Alignment of stibine in 4000 GW/cm²

Treat stibine (SMILES [SbH3]) as a rigid symmetric top with B = 87.47 GHz. A nonresonant laser of 4000 GW/cm², polarized linearly, acts on its polarizability anisotropy of 0.26 Å³ (B3LYP/def2-TZVPPD). The coupling is 0.3163 GHz per Å³·GW/cm². In units of B, rounded, with constants dropped and nuclear spin ignored,

H = J² − 3.76 cos²θ,

where θ is the angle between axis and field. The angular momentum J has projection M = 0 on the field and K = 1 on the axis. Bound the lowest energy E in this sector, and its ⟨cos²θ⟩. All claims are about this model, not about experiment.

Bounds, including derived ones and the tabulated min U and max U, are rounded outwards (lower ones down, upper ones up). Slacks come from the printed numbers.

Put c = cos θ and write the state's θ dependence as (1 − c²)^(1/2)f(c). Then H takes f to −(1 − c²)f″ + 4cf′ + (2 − 3.76c²)f. Dropping the derivatives gives E ≥ −1.76, from c = −1. The field-free state f = 1 has ⟨c⟩ = 0 and ⟨c²⟩ = 0.2, so E ≤ 1.24800.

For f = exp(∫W dc) the local energy is

U = 2 − 3.76c² + 4cW − (1 − c²)(W′ + W²),

and Barta's inequalities put E between its least and greatest values on [−1, 1]. The least is concave in W, so finding a good polynomial W is a convex problem.

W = 0.81c gives U = 1.19 − 0.3661c² + 0.6561c⁴, with minima 1.1389 at c = ±0.53.

W = 0.8226c − 0.0893c³ gives U ≈ 1.1774 − 0.055771c² + 0.198487c⁴ − 0.154891c⁶ + 0.007974c⁸, with minima 1.17290 at c = ±0.42 and 1.17320 at c = ±1.

W = 0.823481c − 0.105778c³ + 0.0174c⁵ gives U ≈ 1.176519 − 0.003382c² + 0.0248873c⁴ − 0.0574585c⁶ + 0.0435272c⁸ − 0.0039838c¹⁰ + 0.0003028c¹², with minima 1.176376 at c = ±0.31 and 1.176379 at c = ±0.79.

In the table, Ritz's upper bound uses a polynomial f of one degree more than W. Degree 25 gives E ≤ 1.17649654, which is 0.0715 below the field-free state's energy. Slack is the distance from min U up to that bound, relative to 0.0715. The moments are those of the dual optimum, an uncertified distribution on the lowest points of U.

degree of W | min U | slack | max U | Ritz | ⟨c²⟩ | time
1 | 1.138 | 54% | 1.48 | 1.17674 | 0.263 | 50 ms
3 | 1.1728 | 5.2% | 1.1845 | 1.17649668 | 0.243 | 60 ms
5 | 1.17637 | 0.18% | 1.1805 | 1.17649654 | 0.240 | 100 ms
7 | 1.176486 | 0.015% | 1.176567 | 1.17649654 | 0.240 | 100 ms
9 | 1.17649615 | 0.00055% | 1.176527 | 1.17649654 | 0.240 | 300 ms

The state of degree 25 has ⟨c²⟩ = 0.240. Altogether 1.17649615 ≤ E ≤ 1.17649654, or about 102.9 GHz for stibine. Ritz's bound is at least as close as Barta's in every row.

E is concave in the coupling x = 3.76 of cos²θ, with slope −⟨cos²θ⟩. Lower bounds on either side (each from its own W), with the Ritz bound at x (rounded up), therefore enclose the slope. W of degree 1 gives E ≥ 1.84 at x = 0.76 and E ≥ 0.24 at 6.76, so (1.84 − 1.18)/3 ≤ ⟨cos²θ⟩ ≤ (1.18 − 0.24)/3, or 0.220 ≤ ⟨cos²θ⟩ ≤ 0.314. W of degree 3 gives E ≥ 1.409 at x = 2.76 and E ≥ 0.922 at 4.76, so (1.409 − 1.177)/1 ≤ ⟨cos²θ⟩ ≤ (1.177 − 0.922)/1, or 0.232 ≤ ⟨cos²θ⟩ ≤ 0.255. W of degree 9 gives E ≥ 1.1788951 at x = 3.75 and E ≥ 1.1740959 at 3.77, so (1.1788951 − 1.1764966)/0.01 ≤ ⟨cos²θ⟩ ≤ (1.1764966 − 1.1740959)/0.01, or 0.23985 ≤ ⟨cos²θ⟩ ≤ 0.24007.

Gaps and ratios use the printed bounds unless stated. Intermediate decimals and uncertified values are each rounded from full precision. The final lower bound is the table's at degree 9.